Building Bazley's bound for ¹Σ⁺, ³Σ⁺ and ³Π in BHeH⁶⁺ (line with spacings R and 3R/2, R = 1 bohr)

Two electrons move in the continuum around fixed nuclei: H, He and B lie on a line in that order, with spacings R and 3R/2, where R = 1. In atomic units Ĥ = h₁ + h₂ + 1/r₁₂, with h = −∇²/2 − 1/r_H − 2/r_He − 5/r_B. Energies omit the nuclear repulsion, 2/1 + 10/1.5 + 5/2.5 ≈ 10.667. The point group is C∞v, of whose rotations about the z axis only multiples of 45° are used to sort the states. In each of the sectors ¹Σ⁺ (totally symmetric), ³Σ⁺ and ³Π (transforming like x), the levels are E₀ ≤ E₁ ≤ …, with each multiplet counted once. Which configurations carry the lower bound on E₀?

Bounds are rounded outwards (lower ones down, upper ones up). Gaps and percentages come from the printed numbers.

The states of h below −1.48 are counted by the eigenvalues above 1 of its Birman–Schwinger kernel. Expanding that in 1950 Sturmians, with a bound on the rest, shows that eigenvalue number 31 is at most 0.98, so there are only 30: 10×σ + 6×π + 3×δ + φ. Gaussian orbitals |i⟩ approximate those, and 4×σ + 2×π more, marked °, allow for correlation. Bounds on their residuals prove h ≥ Σ eᵢ|i⟩⟨i| − 1.48(1 − P), where P projects on all 38. These are the main ones used below, with their radius about the centre of charge, their mean inverse distance from each kind of centre (which shows where they sit) and their e:

orbital | √⟨r²⟩ | ⟨1/r_H⟩ | ⟨1/r_He⟩ | ⟨1/r_B⟩ | e
1σ | 0.763 | 0.40 | 0.67 | 5.00 | −14.245
2σ | 0.961 | 0.84 | 1.99 | 0.88 | −6.405
1π | 1.17 | 0.42 | 0.67 | 1.26 | −4.789
3σ | 1.25 | 0.93 | 1.21 | 1.08 | −4.509
4σ | 1.6 | 0.33 | 0.49 | 1.31 | −4.399
2π | 1.6 | 0.62 | 0.84 | 0.69 | −3.290
5σ | 2.0 | 0.92 | 0.99 | 0.55 | −3.202
6σ | 2.1 | 0.82 | 0.66 | 0.67 | −2.602
3π | 2.4 | 0.33 | 0.44 | 0.61 | −2.475
7σ | 2.9 | 0.26 | 0.34 | 0.62 | −2.261
4π | 2.3 | 0.58 | 0.55 | 0.53 | −2.143
5π | 3.0 | 0.38 | 0.47 | 0.42 | −1.877
6π | 4.0 | 0.24 | 0.30 | 0.37 | −1.516
11σ° | 1.8 | 0.59 | 1.09 | 1.15 | −1.127
12σ° | 1.5 | 0.45 | 1.08 | 2.66 | −0.924
8π° | 1.9 | 0.40 | 0.67 | 1.69 | −0.082
14σ° | 1.4 | 0.47 | 0.99 | 4.19 | 0.267

Without repulsion a configuration has its bare energy, the sum of its e. A state with an electron outside P is only known to lie above −14.245 − 1.48 = −15.725, a ceiling on every bound from these orbitals. Bazley's projection restores part of the repulsion: by Cauchy–Schwarz, 1/r₁₂ is at least the operator that is (Q r₁₂ Q)⁻¹ on a set Q of configurations and 0 elsewhere, so that replacement lowers every level. A bound is set either by an eigenvalue of the matrix inside Q or by something left outside. Q starts from the lowest configuration. Each later step adds the lowest one outside if that holds the bound down, and otherwise the one that gains most at that step. The first few give a certificate: with their bare energies D on a diagonal and a rounded matrix M ≥ Q r₁₂ Q, completing squares in D + M⁻¹ − x leaves as many negative ones as there are eigenvalues below x. That is done with the exact M⁻¹ and shown rounded, without terms under 0.0005, and rounding M and x can leave it a little below the table's row for the same configurations. The conclusions use each table's last row, and not these short certificates.

¹Σ⁺ has 14·15/2 (σ⊗σ) + 8·9/2 (π⊗π) + 3·4/2 (δ⊗δ) + 1·2/2 (φ⊗φ) = 148 configurations. From above, 128 correlated Gaussians give −25.5101, which leaves 2.9799 to recover from bare (1σ)².

added to Q | its bare energy | bound set by | E₀ ≥ | recovered
(1σ)² | −14.245 − 14.245 = −28.490 | Q's matrix | −26.207 | 76.6%
1σ 4σ | −14.245 − 4.399 = −18.644 | Q's matrix | −26.160 | 78.2%
1σ 14σ° | −14.245 + 0.267 = −13.978 | Q's matrix | −26.117 | 79.6%
1σ 12σ° | −14.245 − 0.924 = −15.169 | Q's matrix | −26.087 | 80.6%
1σ 7σ | −14.245 − 2.261 = −16.506 | Q's matrix | −26.056 | 81.7%
1σ 11σ° | −14.245 − 1.127 = −15.372 | Q's matrix | −26.036 | 82.4%
1σ 2σ | −14.245 − 6.405 = −20.650 | Q's matrix | −26.024 | 82.8%
all 148 |  | Q's matrix | −25.808 | 90.0%

For the first three, with x = −26.124:

rows of M | rows of M⁻¹, to four decimals | diagonal of D + M⁻¹ − x
0.439  −0.104  −0.085 | 2.3772  0.2379  0.2220 | 0.0112
−0.104  1.114  −0.080 | 0.2379  0.9267  0.0947 | 8.4067
−0.085  −0.080  0.996 | 0.2220  0.0947  1.0306 | 13.1766

The quadratic form is about 13.177(v₃ + 0.017v₁ + 0.007v₂)² + 8.406(v₂ + 0.028v₁)² + 0.0009v₁². Outside Q nothing is below 1σ 2σ at −20.650, so E₀ ≥ −26.124, against the table's −26.117.

³Σ⁺ has 14·13/2 (σ⊗σ) + 8·7/2 (π⊗π) + 3·2/2 (δ⊗δ) = 122 configurations. From above, 256 correlated Gaussians give −19.8734, which leaves 0.7766 to recover from bare 1σ 2σ.

added to Q | its bare energy | bound set by | E₀ ≥ | recovered
1σ 2σ | −14.245 − 6.405 = −20.650 | Q's matrix | −19.950 | 90.1%
1σ 3σ | −14.245 − 4.509 = −18.754 | Q's matrix | −19.920 | 94.0%
1σ 6σ | −14.245 − 2.602 = −16.847 | Q's matrix | −19.915 | 94.6%
1σ 14σ° | −14.245 + 0.267 = −13.978 | Q's matrix | −19.913 | 94.9%
2σ 4σ | −6.405 − 4.399 = −10.804 | Q's matrix | −19.910 | 95.3%
2σ 12σ° | −6.405 − 0.924 = −7.329 | Q's matrix | −19.908 | 95.5%
1σ 5σ | −14.245 − 3.202 = −17.447 | Q's matrix | −19.905 | 95.9%
all 122 |  | Q's matrix | −19.887 | 98.2%

For the first three, with x = −19.916:

rows of M | rows of M⁻¹, to four decimals | diagonal of D + M⁻¹ − x
1.429  −0.373  −0.081 | 0.7578  0.2084  0.0634 | 0.0238
−0.373  1.478  −0.400 | 0.2084  0.7676  0.1419 | 1.9296
−0.081  −0.400  2.282 | 0.0634  0.1419  0.4653 | 3.5343

The quadratic form is about 3.534(v₃ + 0.018v₁ + 0.040v₂)² + 1.924(v₂ + 0.107v₁)² + 0.0006v₁². Outside Q nothing is below 1σ 4σ at −18.644, so E₀ ≥ −19.916, against the table's −19.915.

³Π has 14·8 (σ⊗π) + 8·3 (π⊗δ) + 3·1 (δ⊗φ) = 139 configurations. From above, 256 correlated Gaussians give −17.9646, which leaves 1.0694 to recover from bare 1σ 1π.

added to Q | its bare energy | bound set by | E₀ ≥ | recovered
1σ 1π | −14.245 − 4.789 = −19.034 | Q's matrix | −18.095 | 87.8%
1σ 3π | −14.245 − 2.475 = −16.720 | Q's matrix | −18.075 | 89.7%
1σ 2π | −14.245 − 3.290 = −17.535 | Q's matrix | −18.063 | 90.8%
1σ 8π° | −14.245 − 0.082 = −14.327 | Q's matrix | −18.052 | 91.8%
1σ 6π | −14.245 − 1.516 = −15.761 | Q's matrix | −18.041 | 92.9%
1π 4σ | −4.789 − 4.399 = −9.188 | Q's matrix | −18.036 | 93.3%
1σ 5π | −14.245 − 1.877 = −16.122 | Q's matrix | −18.032 | 93.7%
all 139 |  | Q's matrix | −17.993 | 97.3%

For the first three, with x = −18.064:

rows of M | rows of M⁻¹, to four decimals | diagonal of D + M⁻¹ − x
1.065  −0.253  −0.232 | 0.9901  0.1087  0.1163 | 0.0201
−0.253  2.134  0.160 | 0.1087  0.4836  −0.0286 | 1.8276
−0.232  0.160  1.825 | 0.1163  −0.0286  0.5652 | 1.0942

The quadratic form is about 1.828(v₂ + 0.059v₁ − 0.016v₃)² + 1.094(v₃ + 0.108v₁)² + 0.0009v₁². Outside Q nothing is below 1σ 4π at −16.388, so E₀ ≥ −18.064, against the table's −18.063.

Taking out of the full Q every configuration with an orbital of one symmetry lowers the bounds by:

orbitals | ¹Σ⁺ | ³Σ⁺ | ³Π
σ | 2.682 (to bare (1σ)²) | 0.763 (to bare 1σ 2σ) | 1.041 (to bare 1σ 1π)
π | 0.060 | 0.003 | 1.041 (to bare 1σ 1π)
δ | under 0.001 | under 0.001 | 0.004
φ | under 0.001 | unused | under 0.001

The full bounds took 23 s. In the vector that attains each (uncertified), the slack comes from the projected repulsion and from replacing h by e. Those two parts reach from the unrounded bound up to that vector's own true energy, and so need not add up to the gap to the Gaussians' upper bound. That gap is also given relative to the ionization energy (the ion's ground energy, from a separate trial function, less this level's upper bound: −14.238 + 25.510 = 11.272 for ¹Σ⁺, −14.238 + 19.873 = 5.635 for ³Σ⁺, −14.238 + 17.964 = 3.726 for ³Π).

sector | leading weights | true − projected repulsion | ⟨h₁ + h₂⟩ − bare | gap
¹Σ⁺ | (1σ)² 0.993, 1σ 4σ 0.0020, 1σ 14σ° 0.0012 | 2.8882 − 2.5995 = 0.2887 | 0.0321 | 0.2979 (2.6%)
³Σ⁺ | 1σ 2σ 0.985, 1σ 3σ 0.013, 1σ 6σ 0.00038 | 0.7359 − 0.7325 = 0.0034 | 0.0102 | 0.0136 (0.24%)
³Π | 1σ 1π 0.966, 1σ 2π 0.021, 1σ 3π 0.0082 | 0.9923 − 0.9726 = 0.0197 | 0.0169 | 0.0284 (0.76%)